Randomly cut springs in a harmonic pyrochlore lattice: the zero-point energy

Atoms of mass 1 on the infinite pyrochlore lattice (corner-sharing tetrahedra) have one displacement x each. A site has 6 neighbours. A bond costs ½K(x_i − x_j)², with K = 1. Independently, with probability 1/5, each bond is removed.
Bound the quantum ground-state energy per atom, e, with ħ = 1.

Bounds and ranges, including those in percent, are rounded outwards (lower ends down, upper ends up). Gaps and other percentages come from the printed bounds.

Let ξ = 1 or 0 be the factor on a bond's stiffness, so that ξ_k = ⟨ξᵏ⟩ = 0.8 for every k ≥ 1. With D the force-constant matrix in mass-weighted coordinates, e = ½ tr √D per atom. This is 1.18798 to 1.18802 if every ξ = 1, and 0 if every ξ = 0. It is jointly concave in the ξ's and, as a trace norm, jointly convex in their square roots. By Jensen's inequality, the uniform crystal with ξ = 0.8 gives e ≤ 1.063, and that with ξ = 0.64 = ⟨√ξ⟩² gives e ≥ 0.950. The latter is also the energy of two pure domains, up to rounding.

At most μ₀ = 1 mode per atom can have ω > 0. The moments μ_k = tr Dᵏ per atom are sums over closed walks on the springs. Staying on one has the weight K(1/m_i + 1/m_j), and stepping to another at the same atom ±K/m. Using one bond j times brings a factor ξ_j:
μ₁ = 6ξ₁ = 4.8
μ₂ = 12ξ₂ + 30ξ₁² = 28.8
μ₃ = 24ξ₃ + 180ξ₁ξ₂ + 108ξ₁³ = 189.696
μ₄ = 48ξ₄ + 480ξ₁ξ₃ + 270ξ₂² + 1404ξ₁²ξ₂ + 180ξ₁⁴ = 1310.976
μ₅ = 96ξ₅ + 1200ξ₁ξ₄ + 1500ξ₂ξ₃ + 4860ξ₁²ξ₃ + 5400ξ₁ξ₂² + 6120ξ₁³ξ₂ − 720ξ₁⁵ = 9328.7424

Now 2e sums ω over the modes, and μ_k sums ω²ᵏ. By Hölder's inequality, e ≤ ½√(μ₀μ₁) ≤ 1.0955 and e ≥ ½√(μ₁³/μ₂) ≥ 0.9797. Polynomials that are nonnegative for ω ≥ 0 and have no odd power beyond ω, summed over the modes, do better:
(ω − 1.5)²(ω − 2.5)²(ω² + 8ω + 19.75) = ω⁶ − 20.75ω⁴ + 238.1875ω² − 480ω + 277.734375 ≥ 0, so 960e ≤ 277.734375μ₀ + 238.1875μ₁ − 20.75μ₂ + μ₃, or e ≤ 1.0554.
ω(ω − 2)²(ω − 2.5)²(404ω³ + 3636ω² + 11821ω + 14580) = 404ω⁸ − 8682ω⁶ + 72845.25ω⁴ − 360575ω² + 364500ω ≥ 0, so 729000e ≥ 360575μ₁ − 72845.25μ₂ + 8682μ₃ − 404μ₄, or e ≥ 1.0289.

Such polynomials with n double roots need the moments up to μ_2n, and the best roots are Gauss nodes. The moments are exact, from an expansion in the fluctuations of ξ with the listed number of terms.
n | μ_2n/μ_(2n−1) | terms | e ≥ | e ≤ | gap/upper bound | seconds from n − 1 to n
2 | 6.91 | 214 | 1.0330 | 1.0548 | 2.1% | 0.003
3 | 7.26 | 2304 | 1.0444 | 1.0508 | 0.61% | 0.006
4 | 7.44 | 23709 | 1.04738 | 1.04990 | 0.24% | 0.07
5 | 7.56 | 238175 | 1.04843 | 1.04962 | 0.11% | 1
6 | 7.64 | 2375872 | 1.04888 | 1.04952 | 0.061% | 12
In all, 1.04888 ≤ e ≤ 1.04952.

The random mixture lies 10.36% to 10.44% above two pure domains. At other probabilities, with n = 5:
probability | μ₁ | μ₂ | e ≥ | e ≤ | excess over domains
0.1 | 5.4 | 35.1 | 1.12022 | 1.12108 | 4.77% to 4.86%
0.25 | 4.5 | 25.875 | 1.01047 | 1.01193 | 13.4% to 13.6%
0.5 | 3 | 13.5 | 0.7891 | 0.7957 | 32.8% to 34.0%
0.75 | 1.5 | 4.875 | 0.4689 | 0.4772 | 57.8% to 60.7%
0.9 | 0.6 | 1.5 | 0.20382 | 0.20437 | 71.5% to 72.1%